Forces and potentials from energy bounds for ¹Σg⁺, ³Σu⁺ and ¹Σu⁺ in Be₄¹⁴⁺ (line with spacings R, 2R/3 and R, R = 0.8 bohr)

Two electrons move in the continuum around fixed nuclei: Be(1), Be(2), Be(3) and Be(4) lie on a line in that order, with spacings R, 2R/3 and R, where R = 0.8. In atomic units Ĥ = h₁ + h₂ + 1/r₁₂, with h = −∇²/2 − 4/r_Be(1) − 4/r_Be(2) − 4/r_Be(3) − 4/r_Be(4). Energies omit the nuclear repulsion, 16/0.5333 + 2·16/0.8 + 2·16/1.3333 + 16/2.1333 ≈ 101.50. The point group is D∞h, of whose rotations about the z axis only multiples of 45° are used to sort the states. In each of the sectors ¹Σg⁺ (totally symmetric), ³Σu⁺ (transforming like z) and ¹Σu⁺, the levels are E₀ ≤ E₁ ≤ …, with each multiplet counted once. What does an enclosure of E₀ prove about the exact state?

Bounds are rounded outwards (lower ones and ρ down, upper ones up), and the factor 2λ + 2c − s is rounded up. Relative widths come from the printed numbers.

Certified lower bounds on the levels of h include −24.937 (1σg), −20.036 (1σu), −17.741 (2σg) and −16.058 (2σu). Their sums bound the levels of Ĥ, as the repulsion is positive. Bazley's projection, 1/r₁₂ ≥ (Q r₁₂ Q)⁻¹ with Q spanned by the pairs of 33 orbitals, restores part of it:

sector | some low configurations without repulsion | Bazley's E₀ ≥ | Bazley's E₁ ≥
¹Σg⁺ | (1σg)² −49.874, 1σg 2σg −42.678, (1σu)² −40.072 | −47.666 | −41.555
³Σu⁺ | 1σg 1σu −44.973, 1σg 2σu −40.995, 1σu 2σg −37.777 | −43.715 | −39.816
¹Σu⁺ | 1σg 1σu −44.973, 1σg 2σu −40.995, 1σu 2σg −37.777 | −43.126 | −39.400

A normalized ψ of K correlated Gaussians has λ = ⟨Ĥ⟩ and r = (Ĥ − λ)ψ. Even with half its kinetic energy, h is certified to stay above −37. So with T the electrons' kinetic energy and any s > 0, Ĥ + c ≥ (T + s)/2 for c = 74 + s/2. Given ρ ≤ E₁ and μ ≥ ⟨r|(Ĥ + c)⁻¹|r⟩, the weighted Temple inequality bounds λ − E₀ by ε = μ(ρ + c)/(ρ − λ). Where Bazley's bound on E₀ is closer, ε is the distance to that. The part χ of ψ orthogonal to the exact state lies above ρ and has ⟨χ|Ĥ − E₀|χ⟩ ≤ ε, so ‖χ‖² ≤ b = ε/(ρ − λ) and ⟨χ|T|χ⟩ ≤ τ = 2ε + (2λ + 2c − s)b. By hydrogen's inequality ⟨χ|1/r|χ⟩ ≤ ‖χ‖‖∇χ‖, its 1/r₁₂ is at most √(bτ), and its Σ1/r over both electrons twice that. For an operator A ≥ 0, √⟨A⟩ obeys the triangle inequality, so the exact mean lies between the two values (√⟨ψ|A|ψ⟩ ± √⟨χ|A|χ⟩)², once the larger is divided by 1 − b. Each step is rounded outwards, with μ covering the rounding of λ, and each ± has one more unit in its last digit for the rounding of the root before it.

¹Σg⁺ has ρ = −41.56, s = 10 and c = 79. Some smaller bases give:

K | λ | μ | ε | b | τ | √(T in ψ) ± √τ | exact T
32 | −47.4930 | 0.00810 | 0.0512 | 0.00863 | 0.560 | 4.146 ± 0.750 | [11, 25]
64 | −47.49590 | 0.000948 | 0.00598 | 0.00101 | 0.0656 | 4.147 ± 0.258 | [15.1, 19.5]
128 | −47.496221 | 7.78×10⁻⁵ | 0.000491 | 8.28×10⁻⁵ | 0.00538 | 4.1467 ± 0.0735 | [16.5, 17.9]

At K = 256 (98 s), λ = −47.4962461 and μ = 7.38×10⁻⁶. Rounding up, ε = 0.0000466, b = 0.0000466/5.9362461 = 7.86×10⁻⁶, τ = 2·0.0000466 + 53.01·7.86×10⁻⁶ = 0.000510 and √(bτ) = 6.34×10⁻⁵.

A | mean in ψ | its root ± √(bound in χ) | exact mean | relative width
T | 17.19507 | 4.1467 ± 0.0227 | [17.00, 17.39] | 2.3%
1/r₁₂ | 2.253936 | 1.50131 ± 0.00798 | [2.230, 2.278] | 2.1%
Σ1/r_Be(1) | 2.02102 | 1.4216 ± 0.0114 | [1.988, 2.054] | 3.3%
Σ1/r_Be(2) | 6.34713 | 2.5194 ± 0.0114 | [6.29, 6.41] | 1.9%

³Σu⁺ has ρ = −39.82, s = 10 and c = 79. Some smaller bases give:

K | λ | μ | ε | b | τ | √(T in ψ) ± √τ | exact T
32 | −43.678 | 0.0186 | 0.037 | 0.00960 | 0.657 | 4.275 ± 0.812 | [11, 27]
64 | −43.6854 | 0.00236 | 0.0240 | 0.00621 | 0.425 | 4.276 ± 0.653 | [13, 25]
128 | −43.68620 | 0.000197 | 0.00200 | 0.000518 | 0.0355 | 4.276 ± 0.190 | [16.6, 20.0]

At K = 256 (90 s), λ = −43.686261 and μ = 1.87×10⁻⁵. Rounding up, ε = 0.000190, b = 0.000190/3.866261 = 4.92×10⁻⁵, τ = 2·0.000190 + 60.63·4.92×10⁻⁵ = 0.00337 and √(bτ) = 0.000408.

A | mean in ψ | its root ± √(bound in χ) | exact mean | relative width
T | 18.28435 | 4.2760 ± 0.0582 | [17.78, 18.79] | 5.5%
1/r₁₂ | 1.24285 | 1.1148 ± 0.0203 | [1.197, 1.289] | 7.4%
Σ1/r_Be(1) | 2.56209 | 1.6007 ± 0.0287 | [2.47, 2.66] | 7.4%
Σ1/r_Be(2) | 5.33959 | 2.3108 ± 0.0287 | [5.20, 5.48] | 5.2%

¹Σu⁺ has ρ = −39.4, s = 10 and c = 79. Some smaller bases give:

K | λ | μ | ε | b | τ | √(T in ψ) ± √τ | exact T
32 | −42.989 | 0.0263 | 0.137 | 0.0382 | 2.65 | 4.17 ± 1.64 | [6, 36]
64 | −42.9986 | 0.00324 | 0.0357 | 0.00993 | 0.688 | 4.173 ± 0.831 | [11, 26]
128 | −42.99976 | 0.000291 | 0.00321 | 0.000892 | 0.0618 | 4.173 ± 0.250 | [15.3, 19.6]

At K = 256 (76 s), λ = −42.999860 and μ = 2.58×10⁻⁵. Rounding up, ε = 0.000284, b = 0.000284/3.599860 = 7.89×10⁻⁵, τ = 2·0.000284 + 62.01·7.89×10⁻⁵ = 0.00547 and √(bτ) = 0.000657.

A | mean in ψ | its root ± √(bound in χ) | exact mean | relative width
T | 17.41236 | 4.1728 ± 0.0741 | [16.7, 18.1] | 8.0%
1/r₁₂ | 1.71975 | 1.3114 ± 0.0258 | [1.65, 1.79] | 8.1%
Σ1/r_Be(1) | 2.73539 | 1.6539 ± 0.0364 | [2.61, 2.86] | 9.1%
Σ1/r_Be(2) | 5.03111 | 2.2430 ± 0.0364 | [4.86, 5.20] | 6.8%

The total energy E is E₀ ∈ [λ − ε, λ] plus the centres' own 101.5. The virial theorem gives the force on a uniform stretch, −R dE/dR = E + ⟨T⟩:

state | E | E + ⟨T⟩ | dE/dR | the frame tends to
¹Σg⁺ | [54.0037, 54.0038] | [71.0037, 71.3938] | [−89.25, −88.75] | expand
³Σu⁺ | [57.8135, 57.8138] | [75.5935, 76.6038] | [−95.8, −94.4] | expand
¹Σu⁺ | [58.4998, 58.5002] | [75.1998, 76.6002] | [−95.8, −93.9] | expand

The exact means are ordered (with chains of overlapping ones in braces) as follows.
T: {¹Σu⁺, ¹Σg⁺, ³Σu⁺}, where ¹Σg⁺ lies below ³Σu⁺
1/r₁₂: ³Σu⁺ < ¹Σu⁺ < ¹Σg⁺
Σ1/r_Be(1): ¹Σg⁺ < {³Σu⁺, ¹Σu⁺}
Σ1/r_Be(2): {¹Σu⁺, ³Σu⁺} < ¹Σg⁺